Quantum Max Cut on a graph with 7 vertices and 8 edges

On 7 qubits, hᵢⱼ = (1 − SWAPᵢⱼ)/2 projects on a singlet. Bound the top eigenvalue λ of Σ hᵢⱼ over the 8 edges 1–2, 2–3, 2–4, 3–4, 4–5, 4–6, 5–6, 6–7.

Bounds are rounded outwards (lower ones down, upper ones up). Percentages come from the printed bounds, and the share of λ that the matching achieves is rounded down.

Any state's score bounds λ from below. A maximum cut, {1,3,4,5,7} | {2,6}, misses 3–4, 4–5, and scores 6/2 as a product state. Singlets on the matching 2–3, 4–5, 6–7 leave 1/4 on the other edges, and score 3 + 5/4 = 4.25.

From above, a star of d edges has Σh ≤ (d+1)/2, so the positive parts of 2⟨h⟩ − 1 form a fractional matching. Its dual, yᵢ + yⱼ ≥ 1 with y = 1 on {2,4,6} (0 elsewhere), gives λ ≤ (8 + 3)/2 = 5.5.

Squares of Hermitian operators are nonnegative, and expand by h² = h and {hᵢⱼ, hᵢₖ} = (hᵢⱼ + hᵢₖ − hⱼₖ)/2. Images are under (1 7)(2 6)(3 5).
  (9 − 7h₁₂ − 3h₂₃ − 2h₂₄)² = 81 − 59.5h₁₂ − 31.5h₂₃ − 22h₂₄ − 10.5h₁₃ − 7h₁₄ − 3h₃₄, weight 5, 2 images
  (5 − (h₂₄ + h₄₆) − 3(h₃₄ + h₄₅))² = 25 − 5.5(h₂₄ + h₄₆) − 13.5(h₃₄ + h₄₅) − 1.5(h₂₃ + h₂₅ + h₃₆ + h₅₆) − 0.5h₂₆ − 4.5h₃₅, weight 12
  (3 − 2(h₂₃ + h₂₄ + h₃₄))² = 9 − 6(h₂₃ + h₂₄ + h₃₄), weight 21, 2 images
The weighted sum is ≥ 0, with constant 2×5×81 + 12×25 + 2×21×9 = 1488. Dropping non-edges, each coefficient of −h should reach 302:
  1–2, 6–7: 5×59.5 = 297.5, short by 4.5 each
  2–3, 5–6: 5×31.5 + 12×1.5 + 21×6 = 301.5, short by 0.5 each
  2–4, 4–6: 5×22 + 12×5.5 + 21×6 = 302
  3–4, 4–5: 5×3 + 12×13.5 + 21×6 = 303
Since h ≤ 1, λ ≤ (1488 + 10)/302 < 4.9603.

Diagonalization certifies 4.67329 ≤ λ ≤ 4.67330. Measured from the lower end, the stars are 18% off and these squares 6.1%. At level k of a hierarchy, a semidefinite program finds the best sum of squares of degree-k polynomials in Paulis or swaps:
  Pauli level 1 (12 moments): λ ≤ 5.7501, 23% off
  swap level 1 (69 moments): λ ≤ 4.7191, 0.98% off
  Pauli level 2 (69 moments): λ ≤ 4.6822, 0.19% off
  swap level 2 (125 moments, 0.8 s): λ ≤ 4.67330, <0.001% off

Uncertified ⟨h⟩ at swap level 1 (in brackets, the top eigenstate), for one edge of each symmetry class: 0.93 (0.94) on 1–2, 0.42 (0.41) on 2–3, 0.31 (0.27) on 2–4, 0.71 (0.71) on 3–4.

Total spin 7/2 scores 0. For each lower total spin S, the top eigenvalue, and its bound from swap level 1 with ⟨hS²⟩ = S(S+1)⟨h⟩ imposed:
  S = 5/2, irrep [6,1], dimension 7 − 1 = 6: x/2 ≈ 2.599, where x³ − 10x² + 29x − 21 = 0; bound 2.600
  S = 3/2, irrep [5,2], dimension 21 − 7 = 14: 4.026; bound 4.097
  S = 1/2, irrep [4,3], dimension 35 − 21 = 14: 4.673; bound 4.707
Only S = 1/2 has a bound reaching λ.

By the printed squares alone, the matching achieves 4.25/4.9603 ≥ 85.6% of λ.